Zero-point energy of CuCN with the exact kinetic energy

In CuCN, let ρ₁ and ρ₂ be the vectors from the central C to Cu and N, in units of 1.847 and 1.157 Å, and θ the angle between them. Put uᵢ = 1/|ρᵢ|, zᵢ = 1 − uᵢ and d = cos θ + 1. With the commonest isotopes and the centre of mass removed, in cm⁻¹,

H = −0.07852∇₁² − 0.8993∇₂² − (0.6417∇₁ + 1.024∇₂)² + V₁ + V₂ + (0.07852u₁² + 0.8993u₂²)(9170d − 2200d²) + W,
V₁ = 203000z₁² − 240000z₁³ + 7000000z₁⁶,
V₂ = 634000z₂² − 330000z₂³ + 800000z₂⁶,
W = 10000z₁z₂.

The potential was fitted to B3LYP/def2-TZVPP gradients near equilibrium, except for the sixth powers, which were added to keep each Vᵢ above most of its quadratic term. The bend had its last coefficient reduced in size, to leave it one minimum. The rounded numbers define H. Bound the lowest of its levels E₀ ≤ E₁ ≤ … with zero angular momentum. All claims are about this model, not about experiment.

Bounds, including any figure marked "at least", are rounded outwards (lower ones down, upper ones up), and the coefficients of inequalities in the safe direction. Gaps and percentages come from the printed bounds.

Three steps lead to a solvable operator below H. The term with the sum of gradients is the central C atom's kinetic energy, which is nonnegative and is dropped. By Sturm's theorem V₁ ≥ 166000z₁² and V₂ ≥ 517000z₂². And completing squares, 10000z₁z₂ ≥ −6920z₁² − 3620z₂².

At zero angular momentum ψ depends only on the lengths ρᵢ and on c = cos θ, and on ρ₁ρ₂ψ each −∇ᵢ² acts as −∂²/∂ρᵢ² + uᵢ²L², with L² = −∂_c(1 − c²)∂_c. What is left therefore separates, since both bonds see the same angular operator L² + 9170d − 2200d². Its lowest levels λ are at least 134.68 and 403.08, as found in Legendre polynomials with the potential among high degrees replaced by its minimum.

Each bond is then a Kratzer problem k(−∂²/∂ρ² + λu²) + Dz², with levels D(1 − g/n²) for g = D/k and n = v + ½ + √(g + λ + ¼), v = 0, 1, …. For C–Cu, k = 0.07852 and D = 166000 − 6920 = 159080, so g ≈ 2025980 and the lowest has n − √g ≈ 0.547397 and an energy of at least 122.28. For C–N, k = 0.8993 and D = 517000 − 3620 = 513380, so g ≈ 570866 and the lowest has n − √g ≈ 0.589286 and an energy of at least 799.87. Adding the two bonds' energies at the same λ, for quanta (v₁, v₂, angular), gives E₀ ≥ 922.15 from (0, 0, 0), E₁ ≥ 1145.19 from (1, 0, 0), E₂ ≥ 1183.86 from (0, 0, 1) and E₃ ≥ 1367.75 from (2, 0, 0) (200 ms).

That bound on E₀ is 691 under the best upper bound below, or 43% of E₀. In the best trial state below (uncertified), the central atom's kinetic energy accounts for 449 of it, the lowered stretching curves for 124 and the cross terms for 5; the other 113 is gained by relaxing the state.

Temple's inequality needs a bound on E₁ above E₀ ≈ 1613.1, and 1145.19 is below it. Call the separable operator H₀. The levels of H₀ + t(H − H₀) rise with t, so a lower bound at one t holds at all larger t, and for H. If at some t a level's Ritz value is under the known bound on the next, Lehmann's method bounds that level and all lower ones from below. Starting from the separable state (5, 0, 0), with 520 functions (20 s):

t | known | Ritz value of the level beneath, at this t | new bounds
0.02 | E₁₅ ≥ 2032.64 | 2000.0 | E₁₄ ≥ 2000, E₁₀ ≥ 1877
0.08 | E₁₀ ≥ 1877 | 1856.4 | E₉ ≥ 1856.4, E₆ ≥ 1786.9
0.2 | E₆ ≥ 1786.9 | 1751.4 | E₅ ≥ 1751.4, E₃ ≥ 1707.4
0.46 | E₃ ≥ 1707.4 | 1683.2 | E₂ ≥ 1683.1
0.48 | E₂ ≥ 1683.1 | 1663.0 | E₁ ≥ 1662.9

Now take ρ₁^644 exp(−643ρ₁) ρ₂^571.6 exp(−571ρ₂) (1 − cos θ)^70 times a polynomial in ρ₁, ρ₂ and cos θ. All integrals are rational multiples of its norm (2.6 s). The Ritz energy ε is an upper bound, and with E₁ ≥ 1662.9 and the variance σ², Temple's lower bound is ε − σ²/(1662.9 − ε), provided that the denominator is positive.

degree | functions | ε | σ² | Temple's bound | gap/E₀
0 | 1 | 1679.9 | 161700 | no bound | –
2 | 10 | 1617.9 | 17490 | 1229.2 | 24%
4 | 35 | 1613.5 | 1834 | 1576.3 | 2.3%
6 | 84 | 1613.2 | 195.6 | 1609.1 | 0.25%
8 | 165 | 1613.08 | 21.83 | 1612.63 | 0.028%
10 | 286 | 1613.070 | 2.409 | 1613.021 | 0.0030%

So 1613.021 ≤ E₀ ≤ 1613.070 for CuCN. The harmonic frequencies of this H are 2258.41, 459.58, 259.41 and 259.41, and half their sum, 1618.405, is too high by at least 5.3. The best state has ⟨z₁⟩ = 0.00263, ⟨z₂⟩ = 0.00271 and ⟨d⟩ = 0.014, uncertified.

Gaps and ratios use the printed bounds unless stated. Intermediate decimals and uncertified values are each rounded from full precision, but the half sum and the gain from relaxing use the printed ones. The final lower bound is the row of degree 10.